Cutting a seven-site cluster with 11 bonds into fragments: lower bounds in the attractive Hubbard model

The seven sites have one orbital each, and the 11 bonds are 1–2–3–4–5–6, 1–3, 1–6, 3–5, 3–6, 3–7 and 5–7. The Hamiltonian is H = −t Σ hᵢⱼ + U Σ nᵢ↑nᵢ↓, where hᵢⱼ = Σσ (c†ᵢσ cⱼσ + h.c.) hops along a bond. Here t = 1 and U = −4, so energies are in units of t.

We bound E₀, the lowest energy of this finite lattice model with four electrons, using interacting pieces of at most four sites.

Bounds are rounded outwards (lower ones down, upper ones up, after a tiny safety margin that can shift even round values). Gaps and percentages come from the printed numbers.

From above, the best determinant found gives −12.390 and a Lanczos vector of spin 0 over 441 determinants gives E₀ ≤ −13.174, with a hopping energy of −8.17. For a lower bound, put xᵢ = nᵢ − 1 and qᵢ = xᵢ²/2. Since Σxᵢ = −3, the on-site terms equal −4Σqᵢ + 6, and any multiple μ(Σxᵢ + 3) can be subtracted. If H is cut into pieces, E₀ is at least the sum of their lowest eigenvalues, each taken over all electron numbers N and spins S (Anderson's bound).

Start with the bonds. Each term is shared equally among those of the 11 pieces that contain it. Here μ = −2.4, which leaves a constant of 13.2. Like pieces share a row.

piece | how many | N, S | energy ≥
−h₁₂ − (4/3)q₁ − 2q₂ + 0.8x₁ + 1.2x₂ | 1 | 0, 0 | −3.667
−h₁₃ − (4/3)q₁ − (2/3)q₃ + 0.8x₁ + 0.4x₃ | 2 | 2, 0 | −2.624
−h₁₆ − (4/3)(q₁ + q₆) + 0.8(x₁ + x₆) | 1 | 0, 0 | −2.934
−h₂₃ − 2q₂ − (2/3)q₃ + 1.2x₂ + 0.4x₃ | 3 | 2, 0 | −3.031
−h₃₅ − (2/3)q₃ − q₅ + 0.4x₃ + 0.6x₅ | 1 | 2, 0 | −2.475
−h₄₅ − 2q₄ − q₅ + 1.2x₄ + 0.6x₅ | 2 | 0, 0 | −3.301
−h₅₆ − q₅ − (4/3)q₆ + 0.6x₅ + 0.8x₆ | 1 | 2, 0 | −2.684

So E₀ ≥ 13.2 − 3.667 − 2×2.624 − 2.934 − 3×3.031 − 2.475 − 2×3.301 − 2.684 = −19.503. The pieces' ground states disagree: ⟨q₅⟩ is 0.304 in {3, 5} but 0.500 in {5, 7} (the symmetry-averaged trial state has 0.354). Moving a little of a term to the piece where it contributes the higher energy raises the sum.

The next table tunes the shares, then adds a free-electron piece that spans the whole graph (its minimum is −Σ|one-electron levels|), and then lets overlapping pieces trade terms Sᵢ·Sⱼ, xᵢxⱼ and longer hops that cancel in the sum. Each entry has its own tuned μ.

pieces | how many | sites in each | equal | tuned | free piece | trades | gap/hopping energy | seconds
bonds | 11 | 2 | −19.34 | −18.28 | −15.49 | −15.49 | 28% | 1
connected triples | 20 | 3 | −18.37 | −16.78 | −14.94 | −14.36 | 15% | 4.4
triangles | 5 | 3 | −17.00 | −16.82 | −14.98 | −14.98 | 22% | 0.8
connected sets of four | 24 | 4 | −16.51 | −14.77 | −14.30 | −13.93 | 9.3% | 7.9
fused triangles (joined in pairs where they share a bond) | 5 | 4 | −15.16 | −14.80 | −14.30 | −14.07 | 11% | 1.3

For the connected sets of four, the three steps remove 52%, 14% and 11% of the equal shares' gap.

Here is a whole certificate on the fused triangles, with the shares from the column “trades” rounded. Here μ = −0.3, which leaves a constant of 6.9. Copies are images under the symmetry (4↔7). A piece's slack is its mean in the symmetry-averaged trial state less its bound.

piece | copies | N, S | energy ≥ | slack
−0.96h₁₂ − 0.12h₁₃ − 0.54(h₁₆ + h₃₆) − 0.5h₂₃ + 0.18h₂₆ − 4(q₁ + q₂) − 0.96q₃ − 0.08q₆ + 0.18(x₁ + x₂ + x₆) + 0.02x₃ + 0.02(x₁x₃ + x₁x₆ + x₃x₆) + 0.7S₁·S₃ − 0.78S₁·S₆ − 2.5S₃·S₆ | 1 | 3, 1/2 | −5.922 | 0.135
−0.38h₁₃ + 0.21h₁₅ − 0.29h₁₆ − 0.36h₃₅ + 0.14h₃₆ − 0.32h₅₆ − 2.4q₃ − 0.25q₅ − 3.92q₆ + 0.17x₁ + 0.15(x₃ + x₆) + 0.21x₅ − 0.02(x₁x₃ + x₁x₆ + x₃x₆) − 0.01x₃x₅ − 0.7S₁·S₃ + 0.78S₁·S₆ − 0.29S₃·S₅ + 3.92S₃·S₆ + 1.08S₅·S₆ | 1 | 6, 0 | −4.066 | 0.217
−0.24h₃₄ − 0.17h₃₆ − 0.47h₄₅ + 0.16h₄₆ − 0.19h₅₆ − 0.38q₃ − 1.62q₄ − 0.58q₅ + 0.19x₄ + 0.09x₅ + 0.07x₆ − 0.03(x₃x₄ + x₄x₅) − 0.02x₃x₅ − 0.21S₃·S₄ − 0.12S₃·S₅ − 0.71S₃·S₆ − 1.17S₄·S₅ − 0.54S₅·S₆ | 2 | 3, 1/2 | −1.895 | 0.077
−0.18(h₃₄ + h₃₇) − 0.09h₃₅ − 0.35(h₄₅ + h₅₇) − 0.07h₄₇ + 0.12q₃ − 2.38(q₄ + q₇) − 2.59q₅ − 0.01x₃ + 0.04(x₄ + x₇) + 0.06x₅ + 0.03(x₃x₄ + x₃x₇ + x₄x₅ + x₅x₇) + 0.05x₃x₅ + 0.21(S₃·S₄ + S₃·S₇) + 0.53S₃·S₅ + 1.17(S₄·S₅ + S₅·S₇) | 1 | 3, 1/2 | −4.209 | 0.141
−0.04h₁₂ − 0.5(h₁₃ + h₂₃) − 0.21h₁₅ − 0.17h₁₆ − 0.18(h₂₆ + h₄₅ + h₅₇) − 0.58(h₃₄ + h₃₇) − 0.55h₃₅ − 0.26h₃₆ − 0.16(h₄₆ + h₆₇) + 0.07h₄₇ − 0.3h₅₆ − 0.05x₁ + 0.12x₂ + 0.14x₃ + 0.07(x₄ + x₇) − 0.15x₅ − 0.17x₆ | 1 | free | −3.017 | 0.281

So E₀ ≥ 6.9 − 5.922 − 4.066 − 2×1.895 − 4.209 − 3.017 = −14.104. The slacks of all copies add up to 0.928, which is this certificate's gap up to rounding, and 30% of that lies in the free piece. The best entry in the table of all the cuts gives −13.93 ≤ E₀ ≤ −13.174.